Raising a lower bound a few operators at a time: 5 electrons in 5 orbitals of HOCH₂···H···AlH₂ with H1 1.32 Å from C and 1.78 Å from Al

The reacting complex HOCH₂···H···AlH₂, with H1 1.32 Å from C and 1.78 Å from Al, in a straight line. We keep 5 electrons in 5 localized ROHF/cc-pVDZ orbitals of the doublet, and freeze the other 28. Filled in the mean field: 1 = σ(C–H1–Al), 2 = p(O). Half filled: 3 = sp(C) − sp(Al). Empty: 4 = p(Al), 5 = σ*(C–H1–Al).

Let a_p and b_p remove an up and a down electron from orbital p, and E_pq = a_p†a_q + b_p†b_q. Then H = Σ h_pq E_pq + ½ Σ (pq|rs) (E_pq E_rs − δ_qr E_ps) is defined by these rounded integrals, with h_pq = h_qp and (pq|rs) = (qp|rs) = (rs|pq). Any others are set to zero. That can drop small repulsion integrals, apart from their mean field, which we add to h. With that and the rounding, this H is only a model of the active space. Energies are in millihartree.
h11 = −2038, h22 = −1979, h33 = −1342, h44 = −900, h55 = −1211, h12 = 56, h13 = −166, h14 = −5, h15 = 100, h23 = −16, h24 = −2, h25 = 13, h34 = −12, h35 = −238, h45 = −4
(11|11) = 573, (11|22) = 256, (11|33) = 378, (11|44) = 227, (11|55) = 530, (22|22) = 745, (22|33) = 220, (22|44) = 134, (22|55) = 257, (33|33) = 333, (33|44) = 256, (33|55) = 361, (44|44) = 313, (44|55) = 231, (55|55) = 525
(12|12) = 3, (13|13) = 85, (14|14) = 6, (15|15) = 124, (23|23) = 10, (25|25) = 8, (34|34) = 27, (35|35) = 69, (45|45) = 11
(11|12) = 5, (11|13) = 60, (11|14) = 4, (11|15) = −96, (11|23) = −19, (11|25) = −27, (11|34) = 5, (11|35) = 75, (11|45) = −2, (22|12) = −10, (22|13) = 49, (22|15) = 20, (22|23) = 57, (22|24) = 2, (22|25) = 39, (22|34) = 3, (22|35) = 66, (33|12) = 3, (33|13) = 8, (33|14) = 2, (33|15) = −12, (33|23) = −15, (33|25) = −11, (33|35) = 23, (44|12) = 7, (44|13) = −43, (44|14) = −2, (44|15) = −13, (44|23) = −12, (44|25) = −2, (44|35) = −43, (44|45) = −2, (55|12) = 5, (55|13) = 51, (55|14) = 4, (55|15) = −93, (55|23) = −17, (55|25) = −26, (55|34) = 3, (55|35) = 72, (55|45) = −2
(12|13) = −11, (12|15) = −14, (12|35) = −8, (13|14) = 2, (13|15) = 36, (13|23) = 2, (13|25) = −7, (13|34) = 2, (13|35) = 63, (14|34) = −12, (14|35) = 2, (14|45) = 6, (15|23) = 2, (15|25) = 6, (15|35) = 23, (15|45) = 3, (23|25) = 7, (24|34) = −2, (25|35) = −8, (34|35) = 3, (34|45) = −16

E₀ is the lowest energy of this finite-basis H for 5 electrons with total spin 1/2. ⟨H⟩ is linear in the moments γ_pq = ⟨E_pq⟩ and Γ(pq|rs) = ⟨E_pq E_rs⟩ − δ_qr γ_ps, the spin-free one- and two-electron reduced density matrices (RDMs). As H is real, we can take the state to be real, with γ_pq = γ_qp and Γ(pq|rs) = Γ(rs|pq) = Γ(qp|sr). Minimizing ⟨H⟩ over all values of the moments that meet a chosen set of necessary conditions is a semidefinite program, and gives a lower bound (the variational 2-RDM method, or bootstrap).

Our operators are the excitations E_pq, the triplet excitations M_pq = √6 b_p†a_q, the singlet pairs S_pq = b_q a_p + b_p a_q, the triplet pairs T_pq = √6 a_q a_p, the hole pairs S† and T†, and c_p = √2 a_p and c†. The square roots only clear fractions. Averaging a state over all directions of its spin leaves γ and Γ unchanged, so we always do so, for trial states too. Then γ and Γ determine the averages of our operators' products. Normal ordering gives
⟨E_pq†E_rs⟩ = δ_pr γ_qs + Γ(qp|rs)
⟨M_pq†M_rs⟩ = 3δ_pr γ_qs − Γ(qp|rs) − 2Γ(qs|rp)
⟨S_pq†S_rs⟩ = Γ(pr|qs) + Γ(ps|qr)
⟨T_pq†T_rs⟩ = Γ(pr|qs) − Γ(ps|qr)
For holes, add 2δ_pq w_rs + 2δ_rs w_pq − δ_ps w_rq − δ_rq w_ps to each Γ(pq|rs), where w = δ − γ.

The N-representability conditions that we impose are:
- Sum rules, two for the number of electrons and one for the total spin: Σ γ_pp = 5, Σ_r Γ(pq|rr) = 4γ_pq and Σ Γ(pq|qp) = −4.
- Box bounds: 0 ≤ γ_pp ≤ 2, 0 ≤ Γ(pp|qq) ≤ 4, and any other γ is within ±1 and Γ within ±2.
- ⟨A†A⟩ ≥ 0 for each single operator A above.
- The square O†O has ⟨O†O⟩ ≥ 0 for every real combination O of the operators in a chosen basis, so that their moment matrix ⟨A†B⟩ is positive semidefinite. It has a block for each type of operator, and the constant 1 counts as type E. Complete blocks give the P (S, T), Q (S†, T†) and G (E, M) conditions.

This H is small enough to diagonalize, so we do that first. To make a trial state, we take the main kets of the exact lowest state, and optimize and round their amplitudes. This trial state, which we don't normalize, gives an upper bound. In its kets, pq creates the singlet pair a_p†b_q† + a_q†b_p†, pp creates a_p†b_p†, and a lone p creates a_p†.
ψ = 200|11 22 3⟩ − 17|22 55 3⟩ + 16|22 35 1⟩ + 8|15 22 3⟩ − 6|11 22 4⟩ + 6|22 33 5⟩ − 3|22 44 1⟩ + 3|22 55 1⟩ + |12 55 3⟩ − |13 22 4⟩ − |25 33 1⟩
Its energy is U ≈ −5958.763, and its correlation energy, counted from its first ket, is 20. The orbitals hold 1.97, 2.00, 1.00, 0.00 and 0.03 electrons. By the gap we mean U minus the lower bound, and by a gain or loss a rise or fall of the lower bound. We also solve with complete blocks beforehand, and use that bound and E₀ to judge our progress and decide when to stop.

We start with the operators that come nearest to annihilating ψ, those whose ⟨A†A⟩ in ψ is under 0.3 times its average over all states with this number and spin:
Block E: all but the constant, E11, E22, E31, E32, E33, E41, E42, E43, E51, E52 and E53
Block M: all but M31, M32, M33, M41, M42, M43, M51, M52 and M53
Block S: all but S11, S12, S13, S22 and S23
Block S†: all but S34†, S35†, S44†, S45† and S55†
Block T: all but T12, T13 and T23
Block T†: all but T34†, T35† and T45†
Block c: c4, c5
Block c†: c1†, c2†
The bound is then −6979.

At each step we look for single operators or small groups that would rule out the current minimizer, and shortlist them, mainly by cheap estimates that use ψ. We try each candidate by solving again, and keep the one that raises the bound most per operator. Those that we show or work through are picked afterwards: the winner, and a sample that favours large gains and violations. Choices are made before rounding, and ties or very near ties are broken arbitrarily. Gains, losses and computed bounds follow from the rounded gaps, so a very small gain or loss shows as zero. Moments, matrix entries, weights and other diagnostics are each rounded from unrounded values, so they can disagree in the last digits, or show as zero when small. Numbers are computed in floating point unless they are called proved. Proved bounds are rounded outwards, and the windows between them come from the printed numbers, as do percentages. By the minimizer we mean the optimal moments, taken near their analytic centre if they aren't unique.

The dual solution is a certificate: it writes ⟨H⟩ as the bound plus nonnegative terms, such as weighted squares. A term's slack is its value in ψ, so the slacks add up to the gap and show where the bound, or ψ, falls short. In a tight certificate, an operator's square can therefore have a large weight only if the operator nearly annihilates ψ. A certificate's split into squares isn't unique, so squares that we quote in different places can come from different splits.

Step 1. The gap is 1020. We try 46 candidates.
Slack in each block or other part of the certificate, leaving out any that rounds to zero: box bounds 1001, single operators 4, E 4, M 3, S 2, S† 5, T 1.
Terms with most slack, taking at most one from each block: 126(2 + Γ(13|35)) has 236; 124(2 + Γ(15|15)) has 227.
The off-diagonal moments that lower the minimizer's energy most, relative to ψ, are Γ(11|35) = −2 (0.00 in ψ; coefficient 150 in ⟨H⟩, counting every term with this moment), Γ(22|35) = −2 (0.01 in ψ; coefficient 132 in ⟨H⟩), Γ(13|35) = −2 (−0.13 in ψ; coefficient 126 in ⟨H⟩) and Γ(15|15) = −2 (−0.17 in ψ; coefficient 124 in ⟨H⟩).
As a check, we then solve for each operator not yet in block E, with these gains: the constant → 73; E11 → 73; E22 → 73; E31 → 428; E32 → 36; E33 → 73; E41 → 131; E42 → 12; E43 → 69; E51 → 548; E52 → 185; E53 → 372.
And for each not yet in block M: M31 → 188; M32 → 44; M33 → 317; M41 → 126; M42 → 12; M43 → 69; M51 → 561; M52 → 162; M53 → 249.
And for each not yet in block S: S11 → 456; S12 → 85; S13 → 393; S22 → 46; S23 → 48.
And for each not yet in block S†: S34† → 22; S35† → 394; S44† → 69; S45† → 54; S55† → 457.
And for each not yet in block T: T12 → 78; T13 → 77; T23 → 6.
And for each not yet in block T†: T34† → 6; T35† → 140; T45† → 61.
And for each not yet in block c: c1 → 60; c2 → 2; c3 → 6.
And for each not yet in block c†: c3† → 2; c4† → 2; c5† → 58.
The best of these is also the best of our candidates. We keep M51, which moves an electron from σ(C–H1–Al) to σ*(C–H1–Al) and flips its spin.

Step 2. The gap is 459. We try 41 candidates.
Terms with most slack: 126(2 + Γ(13|35)) has 236; 24(2 − Γ(14|34)) has 48.
Off the diagonal, the energy is lowered most by Γ(11|35) = −2 (0.00 in ψ; coefficient 150 in ⟨H⟩), Γ(22|35) = −1.97 (0.01 in ψ; coefficient 132 in ⟨H⟩) and Γ(13|35) = −2 (−0.13 in ψ; coefficient 126 in ⟨H⟩).
As a check, we then solve for each operator not yet in block E, with these gains: the constant → 7; E11 → 7; E22 → 7; E31 → 273; E32 → 48; E33 → 7; E41 → 61; E42 → 7; E43 → 70; E51 → 32; E52 → 92; E53 → 263.
And for each not yet in block M: M31 → 77; M32 → 30; M33 → 245; M41 → 59; M42 → 7; M43 → 69; M52 → 92; M53 → 109.
And for each not yet in block S: S11 → 31; S12 → 16; S13 → 289; S22 → 43; S23 → 47.
And for each not yet in block S†: S34† → 21; S35† → 242; S44† → 66; S45† → 3; S55† → 56.
And for each not yet in block T: T12 → 20; T13 → 134; T23 → 5.
And for each not yet in block T†: T34† → 10; T35† → 63; T45† → 4.
And for each not yet in block c: c1 → 0; c2 → 0; c3 → 5.
And for each not yet in block c†: c3† → 2; c4† → 0; c5† → 0.
The best of these is also the best of our candidates. We keep S13, which takes a singlet pair from σ(C–H1–Al) and sp(C) − sp(Al).

Step 3. The gap is 169.6. We try 40 candidates.
Terms with most slack: 16(2 − Γ(25|35)) has 32; 14(2 + Γ(23|25)) has 28; 11(2 + Γ(15|23)) has 22.
Off the diagonal, the energy is lowered most by Γ(11|23) = 2 (0.00 in ψ; coefficient −38 in ⟨H⟩), Γ(13|35) = −0.47 (−0.13 in ψ; coefficient 126 in ⟨H⟩) and γ35 = 0.09 (0.00 in ψ; coefficient −476 in ⟨H⟩).
As a check, we then solve for each operator not yet in block E, with these gains: the constant → 4.0; E11 → 4.9; E22 → 3.6; E31 → 42.6; E32 → 48.5; E33 → 3.3; E41 → 20.2; E42 → 5.8; E43 → 8.9; E51 → 25.6; E52 → 88.9; E53 → 40.4.
And for each not yet in block M: M31 → 37.3; M32 → 29.7; M33 → 14.9; M41 → 20.9; M42 → 6.2; M43 → 8.9; M52 → 92.7; M53 → 35.4.
And for each not yet in block S: S11 → 32.9; S12 → 9.8; S22 → 43.4; S23 → 41.1.
And for each not yet in block S†: S34† → 10.3; S35† → 60.2; S44† → 19.8; S45† → 0.3; S55† → 53.9.
And for each not yet in block T: T12 → 19.6; T13 → 6.1; T23 → 0.0.
And for each not yet in block T†: T34† → 2.0; T35† → 22.0; T45† → 1.1.
And for each not yet in block c†: c3† → 1.6; c4† → 0.0; c5† → 0.0.
The best of these is also the best of our candidates. We keep M52, which moves an electron from p(O) to σ*(C–H1–Al) and flips its spin.

In tables, O combines the new operators, and perhaps some already in the basis, so that its square has a negative average at the minimizer.

Step 4. The gap is 76.9. We try 35 candidates, and show 6.
Terms with most slack: the square of M15 + 0.63 M13 − 0.31 M11 − 0.29 M51 + … with weight 69 has 20; the square of S35 + 0.42 S13 + 0.3 S55 − 0.13 S25 + … with weight 146 has 13; 6.0(2 + Γ(14|14)) has 12.
Off the diagonal, the energy is lowered most by Γ(11|23) = 2 (0.00 in ψ; coefficient −38 in ⟨H⟩), Γ(13|35) = −0.51 (−0.13 in ψ; coefficient 126 in ⟨H⟩), γ35 = 0.09 (0.00 in ψ; coefficient −476 in ⟨H⟩) and γ23 = 1.00 (0.00 in ψ; coefficient −32 in ⟨H⟩).
The minimizer has Γ(14|14) = −2 (0.00 in ψ; coefficient 6 in ⟨H⟩), Γ(11|11) = 1.84 and Γ(44|44) = 0.00. For O = S44 + 0.6 S11,
⟨O†O⟩ = 2Γ(44|44) + 0.72Γ(11|11) + 2.4Γ(14|14) = 0.00 + 1.32 − 4.80 = −3.48, against 1.4 in ψ.
Adding S11 gains 31.1.
Other candidates:
add | O | ⟨O†O⟩ | in ψ | gain
E41 | E14 + 0.7 E41 | −1.9 | 1.0 | 20.2
E43 | E24 − 0.8 E43 | −2.6 | 0.64 | 9.1
E51 | E34 − 0.5 E51 | −0.43 | 0.49 | 6.5
M41 | M14 − 0.7 M41 | −5.8 | 2.9 | 21.1
S44† | S23† − 0.7 S44† | −4.0 | 2.0 | 19.9
We keep S11, which takes a singlet pair from σ(C–H1–Al). To see why S55 and S11 go together, note that S55|22 55 3⟩ = S11|11 22 3⟩. These kets have amplitudes −17 and 200 in ψ, so they cancel in S55 + 0.085 S11. Its square averages to 0.0011 in ψ, against 0.029 for S55 alone. The new certificate has S11 in the square of S55 + 0.83 S35 + 0.25 S13 + 0.19 S11 + 0.1 S44 + …, with weight 74, and its cross terms with S11 supply all of the coefficient 6 of Γ(14|14) in ⟨H⟩.

Step 5. The gap is 45.8. We try 35 candidates.
Terms with most slack: the square of S35 + 0.37 S13 + 0.23 S55 − 0.14 S25 + … with weight 168 has 10; the square of M15 + 0.44 M13 − 0.43 M23 − 0.37 M11 + … with weight 43 has 9; 4.0(2 − Γ(24|34)) has 8.
As a check, we then solve for each operator not yet in block E, with these gains: the constant → 2.9; E11 → 3.1; E22 → 2.5; E31 → 13.5; E32 → 4.2; E33 → 3.4; E41 → 1.0; E42 → 6.2; E43 → 8.4; E51 → 7.4; E52 → 2.7; E53 → 14.9.
And for each not yet in block M: M31 → 5.4; M32 → 3.8; M33 → 12.9; M41 → 1.4; M42 → 6.7; M43 → 8.6; M53 → 2.1.
And for each not yet in block S: S12 → 1.2; S22 → 1.7; S23 → 9.9.
And for each not yet in block S†: S34† → 1.7; S35† → 13.6; S44† → 7.7; S45† → 0.1; S55† → 4.5.
And for each not yet in block T: T12 → 3.4; T13 → 8.0; T23 → 0.0.
And for each not yet in block T†: T34† → 1.9; T35† → 5.0; T45† → 0.9.
And for each not yet in block c†: c3† → 1.4; c4† → 0.0; c5† → 0.0.
The best of these is also the best of our candidates. We keep E53, which moves an electron from sp(C) − sp(Al) to σ*(C–H1–Al). Note that E13|22 35 1⟩ = −E53|11 22 3⟩ and E13|15 22 3⟩ = −E53|11 22 3⟩. In ψ, |22 35 1⟩, |15 22 3⟩ and |11 22 3⟩ have amplitudes 16, 8 and 200, so they cancel in E13 + 0.12 E53. Its square averages to 0.0068 in ψ, against 0.023 for E13 alone. The new certificate has E53 in the square of E13 − 0.3 E44 + 0.26 E53 + 0.2 E35 + …, with weight 138, and its cross terms with E53 supply 70 of the coefficient 126 of Γ(13|35) in ⟨H⟩.

Step 6. The gap is 30.9. We try 34 candidates, and show 8.
Slack by part: box bounds 10.0, E 3.3, M 10.0, S 4.2, S† 2.3, T 0.3, T† 0.8.
The minimizer has Γ(24|34) = 2 (0.00 in ψ; coefficient −4 in ⟨H⟩), γ22 = 1.97, γ44 = 0.06, Γ(24|42) = −0.04 and Γ(34|43) = −0.02. For O = E34 − 0.6 E42,
⟨O†O⟩ = [γ44 + Γ(34|43)] + 0.36[γ22 + Γ(24|42)] − 1.2Γ(24|34) = 0.04 + 0.69 − 2.40 = −1.67, against 0.72 in ψ.
Adding E42 gains 7.0.
Other candidates:
add | O | ⟨O†O⟩ | in ψ | gain
E31 | E21 + 0.6 E31 | −0.81 | 0.36 | 8.4
E33 | E23 − 0.6 E33 | −0.81 | 0.36 | 2.3
E43 | E24 − 0.8 E43 | −2.6 | 0.64 | 7.6
M43 | M24 + 0.8 M43 | −7.7 | 1.9 | 7.5
S23 | S44 − 0.9 S23 | −6.4 | 0.81 | 10.0
S44† | S23† − 0.6 S44† | −3.4 | 1.4 | 7.9
T34† | T24† + 0.6 T34† | −2.5 | 1.1 | 1.8
We keep S23, which takes a singlet pair from p(O) and sp(C) − sp(Al).

Step 7. The gap is 20.89. We try 31 candidates, and show 11.
Slack by part: E 3.3, M 9.8, S 4.3, S† 2.2, T 0.4, T† 0.9.
(a) The minimizer has Γ(13|25) = 0.37 (0.01 in ψ; coefficient −14 in ⟨H⟩), γ11 = 1.95, γ55 = 0.04, Γ(13|31) = −0.91 and Γ(25|52) = −0.03. For O = E25 − 0.3 E31,
⟨O†O⟩ = [γ55 + Γ(25|52)] + 0.09[γ11 + Γ(13|31)] − 0.6Γ(13|25) = 0.010 + 0.094 − 0.222 = −0.118, against 0.084 in ψ.
Adding E31 gains 6.42.
(b) The minimizer has Γ(23|25) = −0.17 (0.00 in ψ; coefficient 14 in ⟨H⟩) and Γ(13|25) = 0.37 (0.01 in ψ; coefficient −14 in ⟨H⟩). For A = M25, B = M15 and C = M32,
⟨A†A⟩ = 3γ55 − 2Γ(22|55) − Γ(25|52) = 0.042
⟨A†B⟩ = −2Γ(12|55) − Γ(15|52) = 0.02, ⟨B†B⟩ = 3γ55 − 2Γ(11|55) − Γ(15|51) = 0.12
⟨A†C⟩ = −3Γ(23|25) = 0.51, ⟨B†C⟩ = −2Γ(13|25) − Γ(15|23) = −0.26, ⟨C†C⟩ = 3γ22 − 2Γ(22|33) − Γ(23|32) = 3.04
So O = A − 0.4B − 0.2C has ⟨O†O⟩ = −0.079, against 0.13 in ψ.
Adding M32 gains 1.48.
(c) The minimizer has Γ(13|13) = −0.048 (0.00 in ψ; coefficient 85 in ⟨H⟩), Γ(11|11) = 1.928 (1.96 in ψ), Γ(15|15) = −0.26 (−0.17 in ψ; coefficient 124 in ⟨H⟩), γ11 = 1.952, γ33 = 0.975, Γ(33|33) = 0.05, Γ(35|35) = 0.00 and Γ(55|55) = 0.04. For O = S11† + 0.4 S33† + 0.1 S55†,
⟨O†O⟩ = [4 − 4γ11 + 2Γ(11|11)] + 0.16[4 − 4γ33 + 2Γ(33|33)] + 0.01[4 − 4γ55 + 2Γ(55|55)] + 1.6Γ(13|13) + 0.4Γ(15|15) + 0.16Γ(35|35) = 0.048 + 0.032 + 0.039 − 0.077 − 0.104 + 0.000 = −0.062, against 0.0053 in ψ.
Adding S55† gains 3.55.
Gains from other candidates: E32 → 3.37; E51 → 4.61; M31 → 2.38; M53 → 0.29; T12 → 1.07; T13 → 0.20; T35† → 3.28; T45† → 0.06.
We keep E31, which moves an electron from σ(C–H1–Al) to sp(C) − sp(Al). Note that E35|22 35 1⟩ = −2 E31|11 22 3⟩ and E35|15 22 3⟩ = E31|11 22 3⟩. In ψ, |22 35 1⟩, |15 22 3⟩ and |11 22 3⟩ have amplitudes 16, 8 and 200, so they cancel in E35 + 0.12 E31. Its square averages to 0.0054 in ψ, against 0.022 for E35 alone. The new certificate has E31 in the square of E13 + 0.85 E35 − 0.35 E25 + 0.22 E31 + …, with weight 112, and its cross terms with E31 supply 42 of the coefficient 126 of Γ(13|35) in ⟨H⟩.

Step 8. The gap is 14.47. We try 35 candidates, and show 10.
(a) The minimizer has Γ(23|25) = −0.125 (0.00 in ψ; coefficient 14 in ⟨H⟩), Γ(22|22) = 1.964 (2.00 in ψ), γ22 = 1.982, γ33 = 0.99, γ55 = 0.04, Γ(33|55) = 0.03 and Γ(35|53) = 0.03. For O = S22† + 0.2 S35†,
⟨O†O⟩ = [4 − 4γ22 + 2Γ(22|22)] + 0.04[2 − γ33 − γ55 + Γ(33|55) + Γ(35|53)] + 0.8Γ(23|25) = 0.000 + 0.041 − 0.100 = −0.059, against 0.040 in ψ.
Adding S35† gains 2.95.
(b) The minimizer has Γ(35|53) = 0.027 (−0.003 in ψ; coefficient 69 in ⟨H⟩), Γ(13|35) = −0.208 (−0.13 in ψ; coefficient 126 in ⟨H⟩), Γ(11|33) = 1.94, Γ(13|31) = −0.94, Γ(15|33) = 0.006 and Γ(33|55) = 0.028. For O = T35 + 0.1 T13,
⟨O†O⟩ = [Γ(33|55) − Γ(35|53)] + 0.01[Γ(11|33) − Γ(13|31)] + 0.2[Γ(13|35) − Γ(15|33)] = 0.0010 + 0.0288 − 0.0428 = −0.0130, against 0.033 in ψ.
Adding T13 gains 0.34.
(c) The minimizer has Γ(11|11) = 1.932 (1.964 in ψ), Γ(15|15) = −0.24 (−0.17 in ψ; coefficient 124 in ⟨H⟩), γ11 = 1.963 and Γ(55|55) = 0.03. For O = S11† + 0.1 S55†,
⟨O†O⟩ = [4 − 4γ11 + 2Γ(11|11)] + 0.01[4 − 4γ55 + 2Γ(55|55)] + 0.4Γ(15|15) = 0.012 + 0.039 − 0.096 = −0.045, against 0.0045 in ψ.
Adding S55† gains 3.57.
Gains from other candidates: E51 → 1.63; E52 → 0.45; M31 → 1.07; M33 → 2.82; M41 → 0.03; T12 → 0.03; T35† → 0.17.
We keep S55†, which puts a singlet pair into σ*(C–H1–Al). Note that S11†|22 55 3⟩ = S55†|11 22 3⟩. These kets have amplitudes −17 and 200 in ψ, so they cancel in S11† + 0.085 S55†. Its square averages to 0.0036 in ψ, against 0.032 for S11† alone. The new certificate has S55† in the square of S11† − 0.24 S15† + 0.17 S22† + 0.11 S55† + …, with weight 81, and its cross terms with S55† supply 36 of the coefficient 124 of Γ(15|15) in ⟨H⟩.

Step 9. The gap is 10.90. We try 34 candidates, and show 9.
Terms with most slack: the square of E13 + 0.84 E35 − 0.36 E44 − 0.3 E25 + … with weight 125 has 2.7; the square of M55 + 0.81 M35 − 0.42 M15 − 0.39 M11 + … with weight 57 has 2.0; the square of S55 + 0.63 S35 − 0.39 S15 + 0.21 S44 + … with weight 131 has 1.5.
(a) The minimizer has Γ(23|25) = −0.12 (0.00 in ψ; coefficient 14 in ⟨H⟩). For A = M25 and B = M32,
⟨A†A⟩ = 3γ55 − 2Γ(22|55) − Γ(25|52) = 0.021
⟨A†B⟩ = −3Γ(23|25) = 0.37, ⟨B†B⟩ = 3γ22 − 2Γ(22|33) − Γ(23|32) = 3.02
So O = A − 0.1B has ⟨O†O⟩ = −0.023, against 0.030 in ψ.
Adding M32 gains 0.57.
(b) The minimizer has Γ(23|25) = −0.12 (0.00 in ψ; coefficient 14 in ⟨H⟩) and Γ(15|23) = −0.12 (0.00 in ψ; coefficient 4 in ⟨H⟩). For A = M25, B = M31, C = M32 and D = M33,
⟨A†A⟩ = 3γ55 − 2Γ(22|55) − Γ(25|52) = 0.021
⟨A†B⟩ = −Γ(13|25) − 2Γ(15|23) = 0.20, ⟨B†B⟩ = 3γ11 − 2Γ(11|33) − Γ(13|31) = 2.98
⟨A†C⟩ = −3Γ(23|25) = 0.37, ⟨B†C⟩ = 3γ12 − 2Γ(12|33) − Γ(13|32) = 0.00, ⟨C†C⟩ = 3γ22 − 2Γ(22|33) − Γ(23|32) = 3.02
⟨A†D⟩ = −2Γ(23|35) − Γ(25|33) = 0.02, ⟨B†D⟩ = 3γ13 − 3Γ(13|33) = −0.05, ⟨C†D⟩ = 3γ23 − 3Γ(23|33) = 0.01, ⟨D†D⟩ = 3γ33 − 3Γ(33|33) = 2.94
So O = A − 0.1B − 0.1C − 0.01D has ⟨O†O⟩ = −0.033, against 0.060 in ψ.
Adding M31, M32 and M33 gains 5.14, and separately they gain 0.84, 0.57 and 1.49.
(c) The minimizer has Γ(35|53) = 0.020 (−0.003 in ψ; coefficient 69 in ⟨H⟩), Γ(13|35) = −0.19 (−0.13 in ψ; coefficient 126 in ⟨H⟩), Γ(11|33) = 1.94, Γ(13|31) = −0.95, Γ(15|33) = 0.02 and Γ(33|55) = 0.024. For O = T35 + 0.07 T13,
⟨O†O⟩ = [Γ(33|55) − Γ(35|53)] + 0.0049[Γ(11|33) − Γ(13|31)] + 0.14[Γ(13|35) − Γ(15|33)] = 0.0040 + 0.0142 − 0.0294 = −0.0112, against 0.025 in ψ.
Adding T13 gains 0.28.
Gains from other candidates: E33 → 0.14; E51 → 1.64; M31 → 0.84; M33 → 1.49; M53 → 0.08; S35† → 3.41.
We keep S35†, which puts a singlet pair into sp(C) − sp(Al) and σ*(C–H1–Al). Note that S13†|22 35 1⟩ = −S35†|11 22 3⟩ and S13†|15 22 3⟩ = −S35†|11 22 3⟩. In ψ, |22 35 1⟩, |15 22 3⟩ and |11 22 3⟩ have amplitudes 16, 8 and 200, so they cancel in S13† + 0.12 S35†. Its square averages to 0.0055 in ψ, against 0.022 for S13† alone. The new certificate has S35† in the square of S11† + 0.68 S13† + 0.27 S22† + 0.17 S35† + …, with weight 73, and its cross terms with S35† supply 50 of the coefficient 72 of Γ(13|15) in ⟨H⟩.

Step 10. The gap is 7.49. We try 31 candidates.
As a check, we then solve for each operator not yet in block E, with these gains: the constant → 0.18; E11 → 0.17; E22 → 0.19; E32 → 0.01; E33 → 0.16; E41 → 0.07; E42 → 0.01; E43 → 0.15; E51 → 0.41; E52 → 0.07.
And for each not yet in block M: M31 → 0.26; M32 → 0.00; M33 → 2.53; M41 → 0.09; M42 → 0.01; M43 → 0.01; M53 → 0.11.
And for each not yet in block S: S12 → 0.16; S22 → 0.05.
And for each not yet in block S†: S34† → 0.16; S44† → 0.07; S45† → 0.05.
And for each not yet in block T: T12 → 0.02; T13 → 0.34; T23 → 0.00.
And for each not yet in block T†: T34† → 0.00; T35† → 0.09; T45† → 0.03.
The best of these is also the best of our candidates. We keep M33, which flips the spin in sp(C) − sp(Al). The new certificate has M33 in the square of M15 − 0.09 M33 − 0.09 M13 − 0.09 M51 + …, with weight 104, and its cross terms with M33 supply 35 of the coefficient 126 of Γ(13|35) in ⟨H⟩.

Step 11. The gap is 4.96. We try 29 candidates, and show 13.
Terms with most slack: the square of E13 + 0.94 E35 − 0.53 E25 − 0.31 E44 + … with weight 84 has 1.2; the square of T15 + 0.28 T35 − 0.13 T14 + 0.06 T34 + … with weight 43 has 0.7; the square of M15 + 0.27 M11 + 0.16 M21 + 0.1 M13 + … with weight 70 has 0.6.
(a) The minimizer has γ24 = −0.08 (0.00 in ψ; coefficient −4 in ⟨H⟩) and Γ(15|24) = 0.16 (0.00 in ψ; coefficient 0 in ⟨H⟩). For A = T12†, B = T25† and C = T45†,
⟨A†A⟩ = 6 − 3γ11 − 3γ22 + Γ(11|22) − Γ(12|21) = 0.011
⟨A†B⟩ = 3γ15 + Γ(12|25) − Γ(15|22) = 0.006, ⟨B†B⟩ = 6 − 3γ22 − 3γ55 + Γ(22|55) − Γ(25|52) = 0.007
⟨A†C⟩ = Γ(14|25) − Γ(15|24) = −0.29, ⟨B†C⟩ = −3γ24 + Γ(24|55) − Γ(25|54) = 0.26, ⟨C†C⟩ = 6 − 3γ44 − 3γ55 + Γ(44|55) − Γ(45|54) = 5.88
So O = A − B + 0.1C has ⟨O†O⟩ = −0.045, against 0.059 in ψ.
Adding T45† gains 0.06.
(b) The minimizer has Γ(15|24) = 0.156 (0.00 in ψ; coefficient 0 in ⟨H⟩), Γ(24|42) = −0.017 (−0.001 in ψ; coefficient 0 in ⟨H⟩), γ11 = 1.97, γ44 = 0.021 and Γ(15|51) = 0.00. For O = E24 − 0.1 E51,
⟨O†O⟩ = [γ44 + Γ(24|42)] + 0.01[γ11 + Γ(15|51)] − 0.2Γ(15|24) = 0.0040 + 0.0197 − 0.0312 = −0.0075, against 0.020 in ψ.
Adding E51 gains 0.46.
(c) The minimizer has Γ(11|24) = −0.17 (0.00 in ψ; coefficient 0 in ⟨H⟩) and Γ(24|42) = −0.017 (−0.001 in ψ; coefficient 0 in ⟨H⟩). For A = E24, B = E14 and C = E11,
⟨A†A⟩ = γ44 + Γ(24|42) = 0.003
⟨A†B⟩ = Γ(14|42) = 0.003, ⟨B†B⟩ = γ44 + Γ(14|41) = 0.004
⟨A†C⟩ = Γ(11|24) = −0.17, ⟨B†C⟩ = γ14 + Γ(11|14) = 0.08, ⟨C†C⟩ = γ11 + Γ(11|11) = 3.94
So O = A − 0.6B + 0.06C has ⟨O†O⟩ = −0.011, against 0.014 in ψ.
Adding E11 gains 0.11.
Gains from other candidates: E41 → 0.09; M31 → 0.82; M42 → 0.02; M43 → 0.03; S34† → 0.09; S44† → 0.07; S45† → 0.04; T12, T13 and T23 → 0.14; T13 → 0.09; T35† → 0.03.
We keep M31, which moves an electron from σ(C–H1–Al) to sp(C) − sp(Al) and flips its spin.

Step 12. The gap is 4.14. We try 27 candidates, and show 11.
(a) The minimizer has Γ(14|25) = −0.13 (0.00 in ψ; coefficient 0 in ⟨H⟩) and Γ(14|41) = −0.018 (−0.001 in ψ; coefficient 6 in ⟨H⟩). For A = E14 and B = E52,
⟨A†A⟩ = γ44 + Γ(14|41) = 0.0034
⟨A†B⟩ = Γ(14|25) = −0.133, ⟨B†B⟩ = γ22 + Γ(25|52) = 1.97
So O = A + 0.07B has ⟨O†O⟩ = −0.0056, against 0.010 in ψ.
Adding E52 gains 0.11.
(b) The minimizer has Γ(15|24) = 0.16 (0.00 in ψ; coefficient 0 in ⟨H⟩), Γ(24|42) = −0.018 (−0.001 in ψ; coefficient 0 in ⟨H⟩), γ11 = 1.97, γ44 = 0.021, γ55 = 0.027, Γ(15|15) = −0.19, Γ(15|42) = 0.001 and Γ(15|51) = −0.001. For O = E24 − 0.6 E15 − 0.1 E51,
⟨O†O⟩ = [γ44 + Γ(24|42)] + 0.36[γ55 + Γ(15|51)] + 0.01[γ11 + Γ(15|51)] − 1.2Γ(15|42) − 0.2Γ(15|24) + 0.12Γ(15|15) = 0.003 + 0.009 + 0.020 − 0.001 − 0.032 − 0.023 = −0.024, against 0.0052 in ψ.
Adding E51 gains 0.25.
(c) The minimizer has Γ(13|34) = −0.05 (−0.01 in ψ; coefficient 4 in ⟨H⟩) and Γ(14|33) = 0.037 (0.005 in ψ; coefficient 4 in ⟨H⟩). For A = T34, B = T45 and C = T13,
⟨A†A⟩ = Γ(33|44) − Γ(34|43) = 0.0035
⟨A†B⟩ = Γ(34|45) − Γ(35|44) = −0.0076, ⟨B†B⟩ = Γ(44|55) − Γ(45|54) = 0.026
⟨A†C⟩ = Γ(13|34) − Γ(14|33) = −0.083, ⟨B†C⟩ = Γ(14|35) − Γ(15|34) = −0.12, ⟨C†C⟩ = Γ(11|33) − Γ(13|31) = 2.91
So O = A + 0.4B + 0.05C has ⟨O†O⟩ = −0.0042, against 0.0060 in ψ.
Adding T13 gains 0.07.
Gains from other candidates: E22 → 0.09; M32 → 0.03; M41 → 0.05; S22 → 0.04; S34† → 0.08; T12 and T13 → 0.09; T34† → 0.01; T45† → 0.04.
We keep E51, which moves an electron from σ(C–H1–Al) to σ*(C–H1–Al).

Steps 13 to 15, showing only what we keep:
step | gap | add | O | ⟨O†O⟩ | in ψ | gain
13 | 3.89 | E11, E33 | E33 − 0.9 E13 + 0.8 E44 − 0.7 E55 − 0.5 E11 − 0.1 E53 | −0.021 | 0.0054 | 0.85
14 | 3.04 | 1 | E55 + 0.9 E11 − 1.8 | −0.0045 | 0.0015 | 0.31
15 | 2.732 | M53 | M15 − 0.5 M25 − 0.09 M51 − 0.08 M33 − 0.03 M53 − 0.02 M31 | −0.0015 | 0.0025 | 0.227

With 16 operators added, the bound is −5961.268 and the gap is 2.505. We stop here, because little is left to gain in this way.

Gains from completing one block: E → 0.174; M → 0.085; S → 0.009; S† → 0.061; T → 0.008; T† → 0.000.
Completing every block, which gives all of P, Q and G, would leave a gap of 2.197. Adding the T1 and T2 conditions as well, ⟨O†O + OO†⟩ ≥ 0 for every cubic O, would leave 0.348.

To see which of the first 14 choices still matter, we take each out of the final basis in turn:
operators | gain when added | loss if removed now
M51 | 561 | 3.49
S13 | 289 | 47.8
M52 | 92.7 | 0.202
S11 | 31.1 | 12.14
E53 | 14.9 | 1.58
S23 | 10.0 | 7.99
E31 | 6.42 | 1.18
S55† | 3.57 | 1.04
S35† | 3.41 | 0.88
M33 | 2.53 | 3.24
M31 | 0.82 | 0.84
E51 | 0.25 | 0.277
E11, E33 | 0.85 | 1.25
1 | 0.31 | 0.354

The sum-of-squares certificate for the conditions that we chose, rounded to rational numbers and verified in exact arithmetic, proves E₀ ≥ −5961.269. These are some of its main squares:
weight | operator | slack
190 | M15 + 0.1 M11 − 0.09 M51 − 0.08 M33 + … | 0.33
112 | E55 + 0.98 E11 + 0.41 E35 − 2.18 + … | 0.07
95 | E13 + 0.78 E35 − 0.52 E44 + 0.51 + … | 0.71
75 | S44 − 0.11 S35 + 0.09 S33 − 0.08 S13 + … | 0.21
29 | S25† − 0.92 S11† + 0.84 S23† − 0.64 S13† + … | 0.07
20 | S35 + 0.5 S33 + 0.5 S14 + 0.18 S13 + … | 0.21
Since M15 takes an electron from the nearly empty σ*(C–H1–Al), it nearly annihilates ψ, and its square averages to only 0.065 there.

With the trial state, we have proved −5961.269 ≤ E₀ ≤ −5958.763, a window of 2.506, or 13% of ψ's correlation energy. Our earlier diagonalization gave E₀ ≈ −5959.065, so the lower bound is off by 2.204 and the upper by 0.302.